5 spin-polarized fermions with linear attraction and Coulomb repulsion in 3D

In the 3D continuum (ħ = 1), 5 spin-polarized fermions have H = Σ pᵢ²/2 + Σ (1/rᵢⱼ + rᵢⱼ), with 10 pairs. Bound the lowest energy E at zero total momentum.

Final and intermediate bounds are rounded outwards (lower ones down, upper ones up), with their coefficients rounded in the safe direction. Gaps come from the printed numbers.

1. Hall and Post's identity. At zero total momentum Σ pᵢ² = Σ (pᵢ − pⱼ)²/5, so H is 2/5 of a sum over pairs of h = −∇² + 5/(2r) + 5r/2. All 10 pairs are odd in r.

2. A Coulomb envelope. Positive powers of r are convex in 1/r, so they lie above their tangents, and −∇² − g/r ≥ −g²/(2ℓ + 2)² at angular momentum ℓ.
Touching at r = 1.7, h ≥ −∇² + 8.5 − 4.725/r ≥ 8.5 − 4.725²/16 ≥ 7.1046 for odd pairs.
So E ≥ 4·7.1046 ≥ 28.418.

3. Local energies. If φu > 0 and Q = r(h − ε)(φu)/φ ≥ 0, then h ≥ ε at that angular momentum, by Barta's inequality. The polynomial u is the series solution of Q = 0, cut off and rounded down.
Odd pairs are lowest at ℓ = 1.
ε = 7.2, φ = r·exp(−1.5r): Q = −ru″ − (4 − 3r)u′ + (8.5 − 9.45r + 2.5r²)u.
Then u = 1 + 2.1r gives Q ≥ 0.1 + 14.7r − 17.4r² + 5.25r³ ≥ 0, as 17.4² ≤ 4·14.7·5.25.
ε = 7.4, φ = r·exp(−2r): Q = −ru″ − (4 − 4r)u′ + (10.5 − 11.4r + 2.5r²)u.
Then u = 1 + 2.6r + 2.6r² gives Q ≥ 0.1 + 0.3r + 20.9r² − 23.2r³ + 6.5r⁴ ≥ 0, as 23.2² ≤ 4·20.9·6.5.
ε = 7.57, φ = r·exp(−2.4r): Q = −ru″ − (4 − 4.8r)u′ + (12.1 − 13.33r + 2.5r²)u.
Then u = 1 + 3.02r + 3.77r² + 2.44r³ gives Q ≥ 0.02 + 0.008r + 0.1324r² + 21.95r³ − 23.11r⁴ + 6.1r⁵ ≥ 0, as 23.11² ≤ 4·21.95·6.1.
ε = 7.73, φ = r·exp(−3.3r): Q = −ru″ − (4 − 6.6r)u′ + (15.7 − 18.62r + 2.5r²)u.
Then u = 1 + 3.92r + 6.87r² + 7.11r³ + 4.79r⁴ + 2.16r⁵ + 0.625r⁶ gives Q ≥ 0.02 + 0.096r + 0.0726r² + 0.1656r³ + 0.0458r⁴ + 0.0272r⁵ + 6.318r⁶ − 6.238r⁷ + 1.562r⁸ ≥ 0, as 6.238² ≤ 4·6.318·1.562.
The first polynomial gives E ≥ 4·7.2 = 28.8, and the last E ≥ 4·7.73 = 30.92.

4. A trial state. Fill the unit oscillator's orbitals, labelled by Cartesian quanta: (0,0,0) (1,0,0) (0,1,0) (0,0,1) (2,0,0) for all spins parallel. The pair distribution follows from the form factors ⟨a|e^(ik·r)|b⟩, quoted without e^(−x/2), where x = k²/2. Each mode contributes the Laguerre polynomial Lₙ(y) on the diagonal, and the squared modulus (m!/n!)y^(n−m)[Lₘ^(n−m)(y)]² between m < n quanta, with y half the square of that component of k. The squared form factors between different orbitals average to x/3 for (0,0,0)(1,0,0), (0,0,0)(0,1,0), (0,0,0)(0,0,1); x²/10 for (0,0,0)(2,0,0); x²/15 for (1,0,0)(0,1,0), (1,0,0)(0,0,1), (0,1,0)(0,0,1); 2x/3 − 0.4x² + x³/14 for (1,0,0)(2,0,0); x³/70 for (0,1,0)(2,0,0), (0,0,1)(2,0,0).
Averaged over directions, the square of the diagonal form factors' sum is 25 − 50x/3 + 62x²/15 − 17x³/35 + x⁴/36.
Exchange removes the sum of all squared moduli, 5 + 1.4x² − 3x³/35 + x⁴/36.
Halving the rest, Σ⟨e^(ik·rᵢⱼ)⟩ = (10 − 25x/3 + 41x²/30 − x³/5)e^(−x). By Fourier transformation, xʲe^(−x) adds to ⟨rˢ⟩ the Gaussian's value times (−s/2)(1 − s/2)…(j − 1 − s/2).
In Σ⟨1/rᵢⱼ⟩ the powers of x count as 1, 1/2, 3/4, 15/8 times √(2/π), which gives (10 − 25/6 + 1.025 − 3/8)·√(2/π) ≤ 5.1730.
In Σ⟨rᵢⱼ⟩ the powers of x count as 1, −1/2, −1/4, −3/8 times 2√(2/π), which gives (10 + 25/6 − 41/120 + 0.075)·2√(2/π) ≤ 22.182.
No particle can lose a quantum, so the centre of mass is in its ground state, and the relative motion has the oscillator energy 5 + 6 = 11, half of it kinetic.

5. The upper bound. Stretching that state by t gives ⟨H⟩ ≤ 11/(2t²) + 5.173/t + 22.182t. At t = 0.89, E ≤ 32.498.

Result: 30.92 ≤ E ≤ 32.498. Relative to the trial state's kinetic energy, (11/2)/0.89² ≈ 6.94, the gaps are 58.8% (Coulomb envelope), 53.3% (first polynomial) and 22.7% (last polynomial). The pair's numerical solution, which guided each ε, would give 31.214 (uncertified).

Second case. 5 spin-polarized fermions have H = Σ pᵢ²/2 + Σ (2/rᵢⱼ + rᵢⱼ), with 10 pairs.

1. Hall and Post's identity. At zero total momentum Σ pᵢ² = Σ (pᵢ − pⱼ)²/5, so H is 2/5 of a sum over pairs of h = −∇² + 5/r + 5r/2. All 10 pairs are odd in r.

2. A Coulomb envelope.
Touching at r = 1.9, h ≥ −∇² + 9.5 − 4.025/r ≥ 9.5 − 4.025²/16 ≥ 8.4874 for odd pairs.
So E ≥ 4·8.4874 ≥ 33.949.

3. Local energies.
Odd pairs are lowest at ℓ = 1.
ε = 8.5, φ = r·exp(−1.2r): Q = −ru″ − (4 − 2.4r)u′ + (9.8 − 9.94r + 2.5r²)u.
Then u = 1 + 2.4r gives Q ≥ 0.2 + 19.3r − 21.4r² + 6r³ ≥ 0, as 21.4² ≤ 4·19.3·6.
ε = 8.8, φ = r·exp(−1.8r): Q = −ru″ − (4 − 3.6r)u′ + (12.2 − 12.04r + 2.5r²)u.
Then u = 1 + 3.05r + 3.61r² gives Q ≥ 0.05r + 35.81r² − 35.84r³ + 9.025r⁴ ≥ 0, as 35.84² ≤ 4·35.81·9.025.
ε = 8.93, φ = r·exp(−2.2r): Q = −ru″ − (4 − 4.4r)u′ + (13.8 − 13.77r + 2.5r²)u.
Then u = 1 + 3.45r + 4.90r² + 3.65r³ gives Q ≥ 0.02r + 0.0335r² + 39.70r³ − 38.02r⁴ + 9.125r⁵ ≥ 0, as 38.02² ≤ 4·39.70·9.125.
ε = 9.12, φ = r·exp(−3.1r): Q = −ru″ − (4 − 6.2r)u′ + (17.4 − 18.73r + 2.5r²)u.
Then u = 1 + 4.35r + 8.393r² + 9.507r³ + 6.997r⁴ + 3.454r⁵ + 1.109r⁶ gives Q ≥ 0.0099r² + 0.01011r³ + 0.02979r⁴ + 0.00129r⁵ + 13.350r⁶ − 12.137r⁷ + 2.7725r⁸ ≥ 0, as 12.137² ≤ 4·13.350·2.7725.
The first polynomial gives E ≥ 4·8.5 = 34, and the last E ≥ 4·9.12 = 36.48.

4. A trial state. As in the last case.

5. The upper bound. Stretching that state by t gives ⟨H⟩ ≤ 11/(2t²) + 10.346/t + 22.182t. At t = 0.98, E ≤ 38.023.

Result: 36.48 ≤ E ≤ 38.023. Relative to the trial state's kinetic energy, (11/2)/0.98² ≈ 5.73, the gaps are 71.1% (Coulomb envelope), 70.2% (first polynomial) and 26.9% (last polynomial). The pair's numerical solution would give 36.832 (uncertified).

Third case. 5 spin-polarized fermions have H = Σ pᵢ²/2 + Σ (4/rᵢⱼ + rᵢⱼ), with 10 pairs.

1. Hall and Post's identity. At zero total momentum Σ pᵢ² = Σ (pᵢ − pⱼ)²/5, so H is 2/5 of a sum over pairs of h = −∇² + 10/r + 5r/2. All 10 pairs are odd in r.

2. A Coulomb envelope.
Touching at r = 2.32, h ≥ −∇² + 11.6 − 3.456/r ≥ 11.6 − 3.456²/16 ≥ 10.8535 for odd pairs.
So E ≥ 4·10.8535 = 43.414.

3. Local energies.
Odd pairs are lowest at ℓ = 1.
ε = 10.9, φ = r·exp(−r): Q = −ru″ − (4 − 2r)u′ + (14 − 11.9r + 2.5r²)u.
Then u = 1 + 3.5r gives Q ≥ 44.1r − 39.2r² + 8.75r³ ≥ 0, as 39.2² ≤ 4·44.1·8.75.
ε = 11.2, φ = r·exp(−2r): Q = −ru″ − (4 − 4r)u′ + (18 − 15.2r + 2.5r²)u.
Then u = 1 + 4.5r + 8.38r² + 8.44r³ gives Q ≥ 0.06r² + 137.0r³ − 107.4r⁴ + 21.1r⁵ ≥ 0, as 107.4² ≤ 4·137.0·21.1.
ε = 11.42, φ = r·exp(−2.7r): Q = −ru″ − (4 − 5.4r)u′ + (20.8 − 18.71r + 2.5r²)u.
Then u = 1 + 5.2r + 11.7r² + 15.2r³ + 12.7r⁴ + 7.08r⁵ + 2.57r⁶ gives Q ≥ 0.53r + 1.328r² + 0.893r³ + 0.138r⁴ + 0.027r⁵ + 36.00r⁶ − 30.39r⁷ + 6.425r⁸ ≥ 0, as 30.39² ≤ 4·36.00·6.425.
The first polynomial gives E ≥ 4·10.9 = 43.6, and the last E ≥ 4·11.42 = 45.68.

4. A trial state. As in the last case.

5. The upper bound. Stretching that state by t gives ⟨H⟩ ≤ 11/(2t²) + 20.692/t + 22.182t. At t = 1.17, E ≤ 47.657.

Result: 45.68 ≤ E ≤ 47.657. Relative to the trial state's kinetic energy, (11/2)/1.17² ≈ 4.02, the gaps are 106% (Coulomb envelope), 101% (first polynomial) and 49.2% (last polynomial). The pair's numerical solution would give 46.345 (uncertified).